Grand potential of free fermions on the stacked kagome lattice with two types of bond at T = 1

The infinite stacked kagome lattice has sites A, B and C in each cell (r₁,r₂,r₃). With a bare letter meaning cell 0, the bonds of type 1 are the translates of A–A(0,0,1), A–B, A–C, B–B(0,0,1), B–C and C–C(0,0,1); those of type 2 are the translates of A–B(−1,0,0), A–C(0,−1,0) and B–C(1,−1,0). Spinless fermions hop with the one-particle matrix h, whose elements are −1 on type 1 and −2 on type 2, with site energies 2 on A and 0 on B, C measured from the chemical potential. With Boltzmann's constant 1, bound W = 1/3 − T ln 2 − Ω, where Ω is the grand potential per site.

Bounds are rounded outwards (lower ones down, upper ones up), and the gaps between them come from the printed numbers.

Over h's eigenvalues ε, Ω = ⟨ε⟩/2 − T⟨ln 2cosh(ε/2T)⟩. So W is the mean of g(x) = ln cosh((1/2)√x) over the spectrum of x = h². As a sum of T ln(1 + x/ν²) over Matsubara frequencies ν, g has derivatives of alternating sign. The absolute entries of h map the site weights (4, 3, 3) to (34, 27, 27), at most 9 times as much, so x ≤ 81.

Summing the squares in a row of hᵏ gives the diagonal of h²ᵏ.
At A, h²: 3×2² + 4×1² = 16; h⁴: 16² + 6×4² + 12×2² + 4×1² = 404; h⁶: 2×45² + 2×44² + 42² + 2×27² + 24×6² + 6×4² + 8×3² + 14×2² + 2×1² = 12234; h⁸: 404² + 4×152² + 2×144² + 4×96² + 2×88² + 4×78² + 2×74² + 2×70² + 4×24² + 2×21² + 14×16² + 16×12² + 40×8² + 4×6² + 28×4² + 2×1² = 406772.
At B and C, h²: 2×2² + 4×1² = 12; h⁴: 12² + 5×4² + 12×2² + 4×1² = 276; h⁶: 44² + 36² + 2×33² + 27² + 23² + 2×12² + 8² + 24×6² + 6×4² + 8×3² + 12×2² + 2×1² = 8102.

For k = 0, 1, …, the moments mₖ = ⟨xᵏ⟩ begin 1, 40/3, 956/3, 28438/3, 952012/3, 34449670/3, 1321319462/3, 53113526870/3. The means of (81 − x)xᵏ begin 203/3, 2284/3, 48998/3, 1351466/3, 42663302/3, 1469103808/3.

A Gauss, Radau or Lobatto rule replaces the spectrum by a few weighted nodes with the same moments up to order K, fixing none, one or both ends of x's range as nodes. The others are the roots of a polynomial that is orthogonal under the weight which vanishes at those ends. The rule integrates a Hermite interpolant of g, whose remainder has one sign, so rules with a node at 0 give lower bounds and the others upper bounds.
K = 1: Lobatto gives (203/243) g(0) + (40/243) g(81), so W ≥ 0.626.
   Gauss gives g(40/3), so W ≤ 1.159.
K = 2: Radau gives (317/717) g(0) + (400/717) g(239/10), so W ≥ 0.981.
   Radau gives 0.9701 g(2284/203) + 0.02985 g(81) ≈ 0.988 + 0.114, so W ≤ 1.102.
K = 3: Lobatto gives 0.3973 g(0) + 0.59598 g(21.453) + 0.006765 g(81) ≈ 0 + 0.9729 + 0.0258, so W ≥ 0.998.
   Gauss, from the roots of 634x² − 23537x + 111792, gives 0.70157 g(5.5919) + 0.29843 g(31.533) ≈ 0.4062 + 0.6321, so W ≤ 1.039.
K = 4: Radau, from the roots of 55896x² − 2723438x + 25350907, gives 0.2702 g(0) + 0.5528 g(12.53) + 0.1770 g(36.19) ≈ 0 + 0.611 + 0.410, so W ≥ 1.021.
   Radau, from the roots of x² − 34.342x + 145.02, gives 0.6599 g(4.931) + 0.3386 g(29.41) + 0.001476 g(81) ≈ 0.343 + 0.685 + 0.006, so W ≤ 1.034.

Gaps are relative to the last row's midpoint, W ≈ 1.03, and some odd K are skipped.
K | W ≥ | W ≤ | gap/W
5 | 1.0231 | 1.0281 | 0.49%
6 | 1.0255 | 1.0274 | 0.18%
7 | 1.02582 | 1.02657 | 0.073%
8 | 1.02617 | 1.02647 | 0.029%
10 | 1.026266 | 1.026311 | 0.0044%
12 | 1.0262804 | 1.0262878 | 0.00072%
14 | 1.0262829 | 1.0262842 | 0.00013%
These rules and 14 exact moments took 0.3 s. The high-temperature series begins 5/3 − 239/144 + 14219/4320 − 4046051/483840 ≈ −5.064, with growing terms from the second on. At K = 8, knowing only x ≤ 162 gives W ≤ 1.02652, and having no ceiling W ≤ 1.02657, which multiply the gap by 1.2 and 1.3.

Now reverse the hopping's sign on the bonds B–C and A–C(0,−1,0) and their translates.
At A, h²: 3×2² + 4×1² = 16; h⁴: 16² + 2×8² + 6×4² + 2×3² + 12×2² + 2×1² = 548; h⁶: 78² + 2×60² + 2×45² + 2×31² + 4×24² + 4×14² + 4×10² + 4×9² + 24×6² + 6×4² + 4×3² + 6×2² + 2×1² = 24090.
At B and C, h²: 2×2² + 4×1² = 12; h⁴: 12² + 8² + 5×4² + 3² + 12×2² + 3×1² = 348; h⁶: 60² + 52² + 2×33² + 31² + 28² + 27² + 2×24² + 2×12² + 6×10² + 2×9² + 24×6² + 6×4² + 6×3² + 6×2² + 2×1² = 14198.
The moments become 1, 40/3, 1244/3, 52486/3, 2593804/3, 140878870/3, …, first differing at m₂. With the same K for both models, it takes K = 3 to prove that this raises Ω, by W ≤ 0.995 against the old bound, W ≥ 0.998.